21 free fermions in a floor plan of ten rectangles

A B · ·
C D E F
G H I J

The lettered columns are 2, 1, 1 and 2 wide, and the rows, from the top, 3, 1 and 2 high. Spinless fermions fill the lowest 21 levels λₙ of the continuum −∇² in their union, which has hard walls. Bound each level and the total energy. Do these levels obey Pólya's conjecture?

Bounds are rounded outwards (lower ones down, upper ones up), and the levels' ratios to Pólya's bound are rounded down. Gaps and percentages come from the printed bounds.

With area 27, the Li–Yau bound on the sum is 2π×21²/27 ≥ 102.6. Cutting the region into rectangles, and freeing each side that isn't entirely wall, lowers every level. A rectangle's levels are π² times the sum of (half-waves/length)² along x and y:

piece | size | hard on | levels/π²
AB | 3×3 | left, right, top | (1/3)² + (1/6)² = 5/36; (1/3)² + (1/2)² = 13/36; (2/3)² + (1/6)² = 17/36; (2/3)² + (1/2)² = 25/36; (1/3)² + (5/6)² = 29/36; 1 + (1/6)² = 37/36; (2/3)² + (5/6)² = 41/36; too high: 1 + (1/2)² = 5/4
CDEFGHIJ | 6×3 | left, right, bottom | (1/6)² + (1/6)² = 1/18; (1/3)² + (1/6)² = 5/36; (1/6)² + (1/2)² = 5/18; (1/2)² + (1/6)² = 5/18; (1/3)² + (1/2)² = 13/36; (2/3)² + (1/6)² = 17/36; (1/2)² + (1/2)² = 1/2; (2/3)² + (1/2)² = 25/36; (1/6)² + (5/6)² = 13/18; (5/6)² + (1/6)² = 13/18; (1/3)² + (5/6)² = 29/36; (1/2)² + (5/6)² = 17/18; (5/6)² + (1/2)² = 17/18; 1 + (1/6)² = 37/36; (2/3)² + (5/6)² = 41/36; too high: 1 + (1/2)² = 5/4

Hard partitions raise every level:

piece | size | levels/π²
AB | 3×3 | (1/3)² + (1/3)² = 2/9; (1/3)² + (2/3)² = 5/9; (2/3)² + (1/3)² = 5/9; (2/3)² + (2/3)² = 8/9; (1/3)² + 1 = 10/9; 1 + (1/3)² = 10/9; (2/3)² + 1 = 13/9; 1 + (2/3)² = 13/9; too high: (1/3)² + (4/3)² = 17/9
CDEFGHIJ | 6×3 | (1/6)² + (1/3)² = 5/36; (1/3)² + (1/3)² = 2/9; (1/2)² + (1/3)² = 13/36; (1/6)² + (2/3)² = 17/36; (1/3)² + (2/3)² = 5/9; (2/3)² + (1/3)² = 5/9; (1/2)² + (2/3)² = 25/36; (5/6)² + (1/3)² = 29/36; (2/3)² + (2/3)² = 8/9; (1/6)² + 1 = 37/36; (1/3)² + 1 = 10/9; 1 + (1/3)² = 10/9; (5/6)² + (2/3)² = 41/36; (1/2)² + 1 = 5/4; (2/3)² + 1 = 13/9; 1 + (2/3)² = 13/9; too high: (7/6)² + (1/3)² = 53/36

Crouzeix–Raviart levels μₙ on triangles of diameter at most h give 1/λₙ ≤ 1/μₙ + (0.1893h)² (Liu). This proves λ₂₃ ≥ 13.9, which lets the Lehmann–Goerisch method turn 22 piecewise polynomial Ritz functions into lower bounds. Level by level, there are four lower bounds and two upper ones:

n | ≥ cut | ≥ enclosing 6×6 box | ≥ Liu | ≥ Lehmann | ≤ Ritz | ≤ partitioned
1 | 0.54 | 0.54 | 1.06 | 1.07108 | 1.07109 | 1.38
2 | 1.37 | 1.37 | 1.68 | 1.68858 | 1.68859 | 2.20
3 | 1.37 | 1.37 | 2.18 | 2.19324 | 2.19325 | 2.20
4 | 2.74 | 2.19 | 3.26 | 3.28016 | 3.28017 | 3.57
5 | 2.74 | 2.74 | 3.52 | 3.54584 | 3.54586 | 4.67
6 | 3.56 | 2.74 | 4.57 | 4.60827 | 4.60829 | 5.49
7 | 3.56 | 3.56 | 4.95 | 4.99427 | 4.99428 | 5.49
8 | 4.66 | 3.56 | 5.43 | 5.48311 | 5.48312 | 5.49
9 | 4.66 | 4.66 | 5.43 | 5.48311 | 5.48312 | 5.49
10 | 4.93 | 4.66 | 6.24 | 6.30106 | 6.30108 | 6.86
11 | 6.85 | 4.93 | 7.18 | 7.26405 | 7.26407 | 7.96
12 | 6.85 | 5.48 | 7.79 | 7.89527 | 7.89533 | 8.78
13 | 7.12 | 5.48 | 7.85 | 7.95248 | 7.95255 | 8.78
14 | 7.12 | 6.85 | 8.66 | 8.77290 | 8.77303 | 10.15
15 | 7.95 | 6.85 | 9.75 | 9.92223 | 9.92248 | 10.97
16 | 7.95 | 7.12 | 10.10 | 10.25608 | 10.25642 | 10.97
17 | 9.32 | 7.12 | 10.65 | 10.81970 | 10.82020 | 10.97
18 | 9.32 | 7.95 | 10.78 | 10.96582 | 10.96634 | 10.97
19 | 10.14 | 7.95 | 10.78 | 10.96584 | 10.96635 | 11.25
20 | 10.14 | 8.77 | 11.10 | 11.28851 | 11.28972 | 12.34
21 | 11.24 | 9.32 | 12.27 | 12.48339 | 12.48565 | 14.26

Below, bracketing sums the cut and partitioned columns, and the finer Liu row and the last row sum theirs. The other rows are separate runs. Rows with a polynomial degree use Lehmann–Goerisch and Ritz, on meshes that are plain or graded towards the re-entrant corners. Liu's totals are compared with the last upper bound.

method | size | total ≥ | total ≤ | gap/upper | time
bracketing | 2 and 2 pieces | 124 | 161 | 23% | –
Liu, h = 0.71 | 514 edges | 122.1 | – | 17% | 0.1 s
Liu, h = 0.18 | 8536 edges | 145.2 | – | 1.4% | 2.2 s
degree 2 | 155 functions | no bound, as Ritz value 22 is 14.07 | 153.9 | – | 20 ms
degree 3 | 367 functions | 144.8 | 147.9 | 2.1% | 40 ms
degree 3, graded | 487 functions | 145.0 | 147.9 | 2.0% | 50 ms
degree 5, graded | 1741 functions | 147.2349 | 147.2410 | 0.0041% | 0.2 s

Pólya's λₙ ≥ 4πn/27 holds for all 21: in order, the levels are at least 2.30, 1.81, 1.57, 1.76, 1.52, 1.65, 1.53, 1.47, 1.30, 1.35, 1.41, 1.41, 1.31, 1.34, 1.42, 1.37, 1.36, 1.30, 1.24, 1.21, 1.27 times as high. Summed, it would give 107.5, or 73% of the last upper bound.